The monomer–dimer gas on a three-dimensional net with coordination 2, 4 and 5

The infinite net has sites A, B, C and D in each cell (r₁,r₂,r₃). The bonds are A–A(0,0,1), A–B, A–C, A–D(0,−1,0), B–D, C–C(0,0,1), C–D, C–D(1,0,0) and their translates, where a bare letter means cell 0. Dimers cover bonds, no two sharing a site, with activity z = 1. Bound the pressure p = lim (ln Z)/N per site.

Bounds are rounded outwards (lower ones down, upper ones up). Gaps and percentages come from the printed numbers.

By Heilmann–Lieb the matching polynomial's roots are real, with squares x ≤ 4(5 − 1) = 16. So p is the mean of g(x) = ½ ln(1 + x), whose derivatives alternate in sign. By Godsil, ⟨xᵏ⟩ counts closed walks of length 2k on the tree of self-avoiding paths.

From A, the paths of 1, 2, … steps number 5, 16, 50, 162, 534, and the closed walks of 2, 4, … steps 5, 5² + 3×4 + 1 + 3 = 41, 5³ + 2×5×16 + 3×4² + 1² + 3² + 50 = 393, then 4083 and 44595.
From B, the paths of 1, 2, … steps number 2, 7, 27, 88, 289, and the closed walks of 2, 4, … steps 2, 2² + 4 + 3 = 11, 2³ + 2×2×7 + 4² + 3² + 27 = 88, then 833 and 8624.
From C, the paths of 1, 2, … steps number 5, 18, 58, 182, 586, and the closed walks of 2, 4, … steps 5, 5² + 3×4 + 2×3 = 43, 5³ + 2×5×18 + 3×4² + 2×3² + 58 = 429, then 4603 and 51607.
From D, the paths of 1, 2, … steps number 4, 13, 47, 152, 471, and the closed walks of 2, 4, … steps 4, 4² + 3×4 + 1 = 29, 4³ + 2×4×13 + 3×4² + 1² + 47 = 264, then 2693 and 29310.
With two rings of 4 bonds per cell, the mean first departs from that on the tree of all non-reversing paths at k = 4: 3057 − 8×2/4 = 3053.

For k = 0, 1, …, the moments mₖ = ⟨xᵏ⟩ begin 1, 4, 31, 587/2, 3053, 33534, 763295/2, 8907235/2. The means of (16 − x)xᵏ begin 12, 33, 405/2, 1643, 15314, 309793/2.

A Gauss, Radau or Lobatto rule replaces the spectrum by a few weighted nodes with the same moments up to order K, fixing none, one or both ends of x's range as nodes. The others are the roots of a polynomial that is orthogonal under the weight which vanishes at those ends. The rule integrates a Hermite interpolant of g, whose remainder has one sign, so rules with a node at 0 give lower bounds and the others upper bounds.
K = 1: Lobatto gives (3/4) g(0) + (1/4) g(16), so p ≥ 0.354.
   Gauss gives g(4), so p ≤ 0.805.
K = 2: Radau gives (15/31) g(0) + (16/31) g(31/4), so p ≥ 0.559.
   Radau gives (48/53) g(11/4) + (5/53) g(16) ≈ 0.599 + 0.134, so p ≤ 0.733.
K = 3: Lobatto gives (149/360) g(0) + 0.5452 g(135/22) + (71/1736) g(16) ≈ 0 + 0.5357 + 0.0579, so p ≥ 0.593.
   Gauss, from the roots of 10x² − 113x + 142, gives 0.6960 g(1.440) + 0.3040 g(9.860) ≈ 0.310 + 0.363, so p ≤ 0.673.
K = 4: Radau, from the roots of 852x² − 12454x + 34003, gives 0.31171 g(0) + 0.48434 g(3.633) + 0.20395 g(10.98) ≈ 0 + 0.371 + 0.253, so p ≥ 0.624.
   Radau, from the roots of 1788x² − 17378x + 17617, gives 0.63379 g(1.1498) + 0.3483 g(8.569) + 0.01791 g(16) ≈ 0.2425 + 0.3933 + 0.0254, so p ≤ 0.662.
K = 5: Lobatto, from the roots of 669x² − 8742x + 20336, gives 0.2797 g(0) + 0.4677 g(3.028) + 0.2445 g(10.04) + 0.008087 g(16) ≈ 0 + 0.3258 + 0.2936 + 0.0115, so p ≥ 0.630.
   Gauss, from the roots of 21198x³ − 384336x² + 1687594x − 1057573, gives 0.51845 g(0.74924) + 0.33667 g(5.701) + 0.14488 g(11.68) ≈ 0.1450 + 0.3202 + 0.1840, so p ≤ 0.650.
K = 6: Radau, from the roots of 1057573x³ − 22684786x² + 135503994x − 192852373, gives 0.2264 g(0) + 0.4135 g(2.073) + 0.25125 g(7.2575) + 0.10886 g(12.119) ≈ 0 + 0.2321 + 0.2652 + 0.1401, so p ≥ 0.6374.
   Radau, from the roots of 14380923x³ − 238637886x² + 930091494x − 499725323, gives 0.4801 g(0.6376) + 0.3379 g(4.953) + 0.1784 g(11.00) + 0.003581 g(16) ≈ 0.1184 + 0.3014 + 0.2217 + 0.0051, so p ≤ 0.6466.

Gaps are relative to the last row's midpoint, p ≈ 0.642, and some odd K are skipped.
K | p ≥ | p ≤ | gap/p
6 | 0.6374 | 0.6466 | 1.4%
7 | 0.6388 | 0.6437 | 0.76%
8 | 0.6405 | 0.6430 | 0.39%
10 | 0.64130 | 0.64200 | 0.11%
12 | 0.64153 | 0.64174 | 0.033%
14 | 0.641594 | 0.641655 | 0.0095%
These rules and 14 exact moments took 3 s. The Mayer series begins 2 − 31/4 + 587/12 − 3053/8 ≈ −338.5, with growing terms. Over a range of z, K = 8 gives:
z | p ≥ | p ≤
1/4 | 0.292273 | 0.292299
1/2 | 0.44662 | 0.44697
1 | 0.6405 | 0.6430
2 | 0.867 | 0.878
4 | 1.118 | 1.148
10 | 1.473 | 1.548

The covered share of the sites is ρ = ⟨zx/(1 + zx)⟩. Its derivatives in x alternate too, and the rules without the top node are Padé approximants. These are the first few.
ρ ≤ 4z/(1 + 4z) = 0.8000
ρ ≥ 16z/(4 + 31z) ≥ 0.4571
ρ ≤ (40z + 142z²)/(10 + 113z + 142z²) ≤ 0.6868
ρ ≥ (3408z + 23404z²)/(852 + 12454z + 34003z²) ≥ 0.5667
ρ ≤ (84792z + 880206z² + 1057573z³)/(21198 + 384336z + 1687594z² + 1057573z³) ≤ 0.6420
K = 14 gives 0.61670 ≤ ρ ≤ 0.61719. The Bethe approximation, which ignores rings, gives p ≈ 0.64098, and that lies 0.096% of p below the lower bound.